First hole band in a continuum model of WSe₂/MoSe₂ at 2°

Take a moiré period of 9.5 nm and a mass of 0.43 mₑ, rounded so that a wave p = (h, j), in reciprocal vectors 60° apart, costs 52|p|² = 52(h² + hj + j²) meV. Summing over g = (1, 0), (−1, 1), (0, −1), and with illustrative couplings, one valley's holes see −10 Σ cos(g·r + 140°). K is (1/3, 1/3). With bands E₁(k) ≤ E₂(k) ≤ …, bound the first one's width W and the gap Δ = min E₂ − max E₁.

Bounds not marked as approximate are rounded outwards (lower ones down, upper ones up), scaled squared distances up and margins down. Percentages and bounds on W and Δ come from the printed numbers.

The potential is at least −28.2, so H ≥ 52|p|² − 28.2. Using that on the waves beyond a cutoff, in the Schur complement, gives a lower matrix to set against Ritz's. At Γ and ±K, combine each wave with its turns by 120°, which takes (1, 0) to (−1, 1), and by 240°, weighted by 1, ωᵐ and ω²ᵐ, with ω = exp(2πi/3). H conserves this rotation index m, and the waves with |p|² ≤ 1/3 give these small matrices:

k | m | diagonal entry | lowest level ≤ | with more waves
Γ | 0 | 0 | 0 | [−3.12, −3.11]
Γ | 1 | – | – | [46.23, 46.24]
Γ | 2 | – | – | [46.23, 46.24]
K | 0 | 52/3 − 10 cos 140° ≈ 24.994 | 25.00 | [23.19, 23.20]
K | 1 | 52/3 − 10 cos 260° ≈ 19.07 | 19.07 | [18.47, 18.48]
K | 2 | 52/3 − 10 cos 20° ≈ 7.94 | 7.94 | [5.97, 5.98]

Time reversal gives −K the levels of K, with m = 1 and 2 exchanged. In the whole zone |k| ≤ 1/√3, and one lower matrix serves for all levels below 45 if the omitted waves lie higher:

waves | omitted waves at least | upper − lower for E₁ and E₂ at the corners
13 | 52(√4 − 1/√3)² − 28.2 ≈ 77 | up to about 0.97
19 | 52(√7 − 1/√3)² − 28.2 ≈ 194 | up to about 0.0060

The symmetry k → −k, the rotations and a mirror with complex conjugation leave 1/12 of the zone, a triangle with corners Γ = (0, 0), M = (1/2, 0) and K = (1/3, 1/3). Cut it into cells, and let μ ≤ E₁ be the lower matrix's least eigenvalue. For any point c, μ − 52|k − c|² is concave in k, so its least value at the corners bounds the whole cell. With rounded entries, four triangles give E₁ ≥ −3.15:

corners | μ there | c | 52 × squared distance to c | least difference
Γ, (1/4, 0), (1/12, 1/12) | −3.12, −0.39, −2.19 | (0.02, 0) | 0.03, 2.76, 0.85 | −3.15
(1/12, 1/12), (1/4, 0), (1/6, 1/6) | −2.19, −0.39, 0.47 | (1/12, 1/12) | 0, 1.09, 1.09 | −2.19
(1/6, 1/6), M, K | 0.47, 4.50, 5.96 | (0.18, 0.16) | 0.01, 4.00, 4.17 | 0.46
(1/4, 0), M, (1/6, 1/6) | −0.39, 4.50, 0.47 | (0.24, 0.02) | 0.02, 3.27, 0.84 | −0.41

From above, freeze each cell's lowest state at its centre. Its energy is convex in k, so the corners prove E₁ ≤ 8.11:

corners | frozen state's energy there
Γ, M, (1/6, 1/6) | −2.32, 8.11, 0.59
(1/6, 1/6), (1/3, 1/12), (1/4, 1/4) | 0.74, 2.92, 4.44
(1/4, 1/4), (1/3, 1/12), K | 4.28, 3.57, 7.94
(1/3, 1/12), M, K | 3.84, 5.18, 7.92

E₂ is bounded from below like E₁, after adding to the lower matrix a large multiple of the projector on the centre's lowest state, which has rank one. Conversely, E₁ ≤ −3.1185 at Γ, E₁ ≥ 5.9717 at K and E₂ ≤ 16.3277 at M, so Δ ≤ 10.3560 and W ≥ 9.0902. The slack is the distance to that, as a share of it. Now bisect the worst cell repeatedly, each half keeping its parent's bound if that is better. Here the corner values and distances aren't rounded.

triangles, at most | min E₁ ≥ | max E₁ ≤ | min E₂ ≥ | W ≤ | slack | time
4 | −3.14 | 8.11 | 14.45 | 11.25 | 24% | 69 ms
16 | −3.12 | 6.12 | 16.29 | 9.24 | 1.6% | 0.3 s
64 | −3.1187 | 5.9757 | 16.3246 | 9.0944 | 0.046% | 0.9 s

So 9.0902 ≤ W ≤ 9.0944 and 10.3489 ≤ Δ ≤ 10.3560 meV. The band is isolated, with Δ/W ≥ 1.1, and has m = 0, 2 and 1 at Γ, K and −K.

As the amplitude varies from its 10 meV, these are the lowest state's m and the least margin by which it lies below the next:

amplitude | Γ | K | −K
2 | 0, by 50 | 2, by 2.2 | 1, by 2.2
6 | 0, by 47 | 2, by 7.2 | 1, by 7.2
20 | 0, by 51 | 2, by 26 | 1, by 26
60 | 0, by 79 | 2, by 75 | 1, by 75